The spin of five strongly repelling electrons on a seven-site cluster with nine bonds

The seven sites have one orbital each, and the nine bonds are 1–2–3–4–5, 1–4, 2–5, 2–6, 2–7 and 4–6. The Hamiltonian is H = −t Σ hᵢⱼ + U Σ nᵢ↑nᵢ↓, where hᵢⱼ = Σσ (c†ᵢσ cⱼσ + h.c.) hops along a bond. Here t = 1, so energies are in units of t.

This finite Hubbard model holds five electrons, and E(S) is its lowest energy with total spin S. Which spin does the ground state have at large U, and from which U on can that be proved?

Each U that suffices for the proof is rounded up, as are bounds marked ≤. Ratios come from the printed numbers.

The one-electron levels are ±2.92081, ±0.68474 and 0 (three times). The fully polarized state fills the lowest five, for an energy of −3.6056 at any U. Let T be the hopping, P project on states with no doubly occupied site, and Q = 1 − P. At U = ∞ only PTP is left.

S | multiplets in P | in Q | lowest of T | lowest of PTP
1/2 | 105 | 385 | −7.2111 | −4.0436
3/2 | 84 | 140 | −6.5264 | −3.9280
5/2 | 21 | 0 | −3.6056 | −3.6056

The doublet wins at U = ∞, and since that state feels no repulsion, its energy E* ≈ −4.0436 is an upper bound at every U. For another spin, let γ be the height of PTP above E*, and κ the depth of T below E*, so that Q(H − E*)Q ≥ U − κ. With B = QTP, the Schur complement shows that this spin lies above E* once U > κ + ‖B(PTP − E*)⁻¹B†‖, and more crudely once U > κ + ‖B‖²/γ. For S = 3/2 the crude value is about 2.4828 + 15.59/0.1156. Keeping all of QHQ gives the exact U at which the spin passes E*. Each value is rounded up and verified (0.04 s in all), and covers every larger U. S = 5/2 has no states in Q, and stays above E*.

S | κ | γ | ‖B‖² | U that suffices: crude | with the resolvent | with all of QHQ
3/2 | 2.4828 | 0.1156 | 15.59 | 138 | 56.1 | 51.4

So the ground state is a doublet for every U ≥ 51.4. The crude test asks for 2.7 times that, and the resolvent for 1.09 times. The doublet's own energy is lower at finite U, and an upper bound found at one U holds for all smaller U. Using it in place of E* extends the proof a step at a time.

from U | E(1/2) ≤ | first other spin to reach it | proved down to U
51.4 | −4.1829 | 3/2 | 23.1
23.1 | −4.3413 | 3/2 | 14
14 | −4.5111 | 3/2 | 9.6
9.6 | −4.6860 | 3/2 | 7.11
7.11 | −4.8550 | 3/2 | 5.55
5.55 | −5.0113 | 3/2 | 4.51
4.51 | −5.1504 | 3/2 | 3.77
3.77 | −5.2736 | 3/2 | 3.22

Together these prove S = 1/2 for all U ≥ 3.22, where we stop. Uncertified values of E(S) − E*, for the spins that depend on U, are:

U | S = 1/2 | S = 3/2
2 | −1.687 | −1.585
5 | −1.037 | −0.888
10 | −0.622 | −0.446
20 | −0.340 | −0.176
50 | −0.143 | −0.003
100 | −0.073 | 0.056
200 | −0.037 | 0.086

Other electron numbers N < 7 go the same way. Near ties at U = ∞ are left undecided.

N | E* | other S | κ | γ | ‖B‖² | U with the resolvent | with all of QHQ
2 | −4.6863 (S = 0) | 1 | −1.0808 | 1.0808 | 0.00 | 0 | 0
3 | −4.7466 (S = 1/2) | 3/2 | −1.1411 | 1.1411 | 0.00 | 0 | 0
4 | −4.3813 (S = 1) | 0 | 2.8298 | 0.0258 | 18.98 | 292 | 286
4 | the same | 2 | −0.7758 | 0.7758 | 0.00 | 0 | 0
6 | −2.921 (S = 2 or 3, within 0.01) | – | – | – | – | – | –